Hydrogen in a spherical cavity with a harmonic potential and a Robin wall: Temple and Lehmann bounds

In atomic units, H = −½∇² − 1/r + 0.03125r² acts in the 3D continuum region r < 4, with ∂ψ/∂r = −0.25ψ at r = 4. Enclose E, the lowest level with ℓ = 0. Levels are counted within that sector.

Bounds, including intermediate ones, are rounded outwards (lower ones down, upper ones up). Gaps and percentages come from the printed numbers.

If E < ρ ≤ E₂, the second level, then (H − E)(H − ρ) ≥ 0. That gives Temple's E ≥ ⟨H⟩ − variance/(ρ − ⟨H⟩) whenever ⟨H⟩ < ρ. A polynomial with one node whose local energy Hψ/ψ is proved to exceed 0.243 shows that E₂ does too. Rounding down, take ρ = 0.24.

Put r = 4x and write the radial function as f(x). On 0 < x < 1,
  Hf = [−x f″ − 2f′ − (8 − 16x³)f]/(32x).
The measure is x² dx, and f needs f′(1) = −f(1). The first four basis functions are
  f₁ = 2 − x,  Hf₁ = −(7/16)/x + 1/4 + x² − ½x³
  f₂ = 3x − 2x²,  Hf₂ = −(3/16)/x − 3/8 + ½x + (3/2)x³ − x⁴
  f₃ = 4x² − 3x³,  Hf₃ = −3/4 + (1/8)x + (3/4)x² + 2x⁴ − (3/2)x⁵
  f₄ = 5x³ − 4x⁴,  Hf₄ = −(15/8)x + (5/4)x² + x³ + (5/2)x⁵ − 2x⁶
i, j | ⟨fᵢ, fⱼ⟩ | ⟨fᵢ, Hfⱼ⟩ | ⟨Hfᵢ, Hfⱼ⟩
1, 1 | 8/15 | −83/1680 | 1219/16128
1, 2 | 13/30 | −1/160 | 277/5040
2, 2 | 13/35 | 59/2520 | 4527/98560
1, 3 | 38/105 | 11/840 | 39173/887040
2, 3 | 9/28 | 187/5040 | 6449/147840
3, 3 | 2/7 | 793/15840 | 23503/480480
1, 4 | 13/42 | 113/5040 | 5207/126720
2, 4 | 71/252 | 401/9240 | 86159/1921920
3, 4 | 23/90 | 419/7392 | 35237/640640
4, 4 | 23/99 | 31013/480480 | 17333/262080

Alone, f₁ has ⟨H⟩ = −83/896 ≈ −0.093 and variance 0.1331. Subtracting 0.1331/0.333 ≈ 0.400 gives E ≥ −0.493.
The 2×2 secular equation 349440ε² + 15136ε − 40499 = 0 has roots −0.36278 and 0.31947 (rounded up), so E ≤ −0.36278. Lehmann's vector, which maximizes the Temple bound, is near
  f = 2f₁ − f₂ = 4 − 5x + 2x²,
  Hf = −(11/16)/x + 7/8 − ½x + 2x² − (5/2)x³ + x⁴,
with ⟨H⟩ = −47/243 ≈ −0.1934 and variance 0.12906. Subtracting 0.12906/0.4334 ≈ 0.298 gives E ≥ −0.492.
The 3×3 secular equation ε³ − 1.14616ε² − 0.337299ε + 0.136044 ≈ 0 has roots −0.42124, 0.24405 and 1.3234 (rounded up), so E ≤ −0.42124. Lehmann's vector is near
  f = 2f₂ − f₃ = 6x − 8x² + 3x³,
  Hf = −(3/8)/x + (7/8)x − (3/4)x² + 3x³ − 4x⁴ + (3/2)x⁵,
with ⟨H⟩ = −521/53856 ≈ −0.0097 and variance 0.11964. Subtracting 0.11964/0.2497 ≈ 0.479 gives E ≥ −0.489.
The 4×4 secular equation ε⁴ − 4.39248ε³ + 3.30458ε² + 1.26819ε − 0.444438 ≈ 0 has roots −0.42891, 0.24332, 1.2986 and 3.2796 (rounded up), so E ≤ −0.42891. Lehmann's vector is near
  f = 17f₁ − 39f₂ + 29f₃ − 8f₄ = 34 − 134x + 194x² − 127x³ + 32x⁴,
  Hf = −(1/8)/x − 23/8 − (7/8)x + (115/4)x² − 75x³ + 97x⁴ − (127/2)x⁵ + 16x⁶,
with ⟨H⟩ ≈ −0.197 and variance 0.1030. Subtracting 0.1030/0.437 ≈ 0.236 gives E ≥ −0.433.

More polynomials close the gap, which is given relative to Δ = E₂ − E ≈ 0.672:
functions | Ritz upper | Temple with Ritz's vector | Lehmann lower | gap/Δ | seconds
1 | −0.09 | −0.50 | −0.50 | 0.61 | 0.001
2 | −0.36 | −0.62 | −0.49 | 0.19 | 0.002
3 | −0.421 | −0.500 | −0.487 | 0.098 | 0.003
4 | −0.4289 | −0.4364 | −0.4324 | 0.0052 | 0.003
6 | −0.429263 | −0.429293 | −0.429279 | 2.4e-5 | 0.007
8 | −0.429263850 | −0.429263907 | −0.429263875 | 3.7e-8 | 0.01

At ρ = 0.24, raising the lower bound from −0.4324 to −0.429263875 closes 90% of the 4-function gap.

Local-energy bounds on the lowest level at four values of ℓ:
ℓ | lower | upper
0 | −0.42927 | −0.42926
1 | 0.13272 | 0.13273
2 | 0.45885 | 0.45886
3 | 0.80847 | 0.80848
So E lies below every level of ℓ = 1, 2 and 3.